A two-electron GaAs quantum dot in a magnetic field

Two electrons move in a continuous plane with ħω₀ = 0.5 meV of parabolic confinement and a perpendicular field of 1 T. GaAs is modelled by one band with m* = 0.067, dielectric constant 12.4 and |g*| = 0.44, taking 1 hartree = 27211.4 meV and μ_B = 0.057884 meV/T as exact. Is the ground state a singlet or a triplet?

Bounds on ε, on energies and on the fields at which levels change order are rounded outwards (lower ones down, upper ones up). Percentages come from the printed bounds.

In meV, ½ħω_c = 0.057884 × 1/0.067 = 0.863940, ħω = √(0.5² + 0.863940²) = 0.998195, and the effective hartree is 27211.4 × 0.067/12.4² = 11.8572. So the relative motion is p² + r²/4 + λ/r with λ = √(11.8572/0.998195) = 3.44654. If λ/r raises its lowest level of angular momentum m by ε, the energy is 0.998195(2 + m + ε) − 0.863940m, less 0.44 × 0.057884 × 1 = 0.025469 for the triplets of odd m. Only m ≥ 0 can win.

In the free state, Bazley gives ε ≥ min(λ/⟨r⟩, 2), and first order ε ≤ λ⟨r⟩/(2m + 1). The tangent 1/r ≥ 3/2a − r²/2a³ leaves an oscillator.
m | ⟨r⟩ | Bazley | a | tangent | first order
0 | √(π/2) | 2.000 | 2.1 | 2.4618 + 1(√0.2557 − 1), so 1.967 | 4.320
1 | (3/2)√(π/2) | 1.833 | 2.4 | 2.1541 + 2(√0.5014 − 1), so 1.570 | 2.160
2 | (15/8)√(π/2) | 1.466 | 2.7 | 1.9147 + 3(√0.6498 − 1), so 1.333 | 1.620
3 | (35/16)√(π/2) | 1.257 | 3 | 1.7233 + 4(√0.7447 − 1), so 1.175 | 1.350
4 | (315/128)√(π/2) | 1.117 | 3.3 | 1.5666 + 5(√0.8082 − 1), so 1.061 | 1.182
5 | (693/256)√(π/2) | 1.015 | 3.6 | 1.4361 + 6(√0.8523 − 1), so 0.975 | 1.064

Now let f be that state times n powers of r. Rayleigh–Ritz gives upper bounds, and the inner projection λ/r ≥ λ|g⟩⟨g|r|g⟩⁻¹⟨g|, on the functions g = (free Hamiltonian − energy)f, gives lower ones.
m | at λ = 0 | simple bounds | n = 8
0 | 1.996 | [3.992, 6.309] | [4.55299, 4.55300]
1 | 2.105 | [3.934, 4.262] | [3.96317, 3.96318]
2 | 2.265 | [3.728, 3.882] | [3.76649, 3.76650]
3 | 2.374 | [3.628, 3.722] | [3.66092, 3.66093]
4 | 2.533 | [3.648, 3.714] | [3.67566, 3.67567]
5 | 2.642 | [3.655, 3.705] | [3.67859, 3.67860]
The tangent at a = 3.9 puts m = 6 above 3.681 even with the Zeeman term, and rises by about 0.074 for each further m. So the ground state is the m = 3 triplet, with the m = 4 singlet 0.01473 to 0.01475 meV higher. Of the listed m, the simple bounds would leave m = 3, 4 and 5 open.

The first five m have these energies at other fields, where a higher m may lie lower.
B (T) | ħω | λ | m = 0 | m = 1 | m = 2 | m = 3 | m = 4
0 | √(0.25 + 0²) = 0.5000 | 4.870 | [2.635, 2.636] | [2.754, 2.755] | [3.034, 3.035] | [3.395, 3.396] | [3.798, 3.799]
0.25 | √(0.25 + 0.2160²) = 0.5447 | 4.666 | [2.818, 2.819] | [2.729, 2.730] | [2.830, 2.831] | [3.005, 3.006] | [3.238, 3.239]
0.5 | √(0.25 + 0.4320²) = 0.6608 | 4.236 | [3.280, 3.281] | [3.009, 3.010] | [2.982, 2.983] | [3.032, 3.033] | [3.159, 3.160]
1.5 | √(0.25 + 1.296²) = 1.389 | 2.922 | [5.937, 5.938] | [5.067, 5.068] | [4.754, 4.755] | [4.547, 4.548] | [4.504, 4.505]
2 | √(0.25 + 1.728²) = 1.799 | 2.567 | [7.321, 7.322] | [6.194, 6.195] | [5.790, 5.791] | [5.506, 5.507] | [5.426, 5.427]
3 | √(0.25 + 2.592²) = 2.640 | 2.119 | [10.022, 10.023] | [8.428, 8.429] | [7.882, 7.883] | [7.475, 7.476] | [7.350, 7.351]

These selected pairs of levels provably change order:
m | n | between (T) | width/upper end | time
0 and 1 | 2 | not resolved | – | –
0 and 1 | 3 | 0.1341 and 0.1418 | 5.4% | 0.25 s
0 and 1 | 4 | 0.13887 and 0.13889 | 0.014% | 0.23 s
1 and 3 | 8 | 0.52792 and 0.52793 | 0.0019% | 0.25 s
1 and 2 | 8 | 0.44131 and 0.44132 | 0.0023% | 0.24 s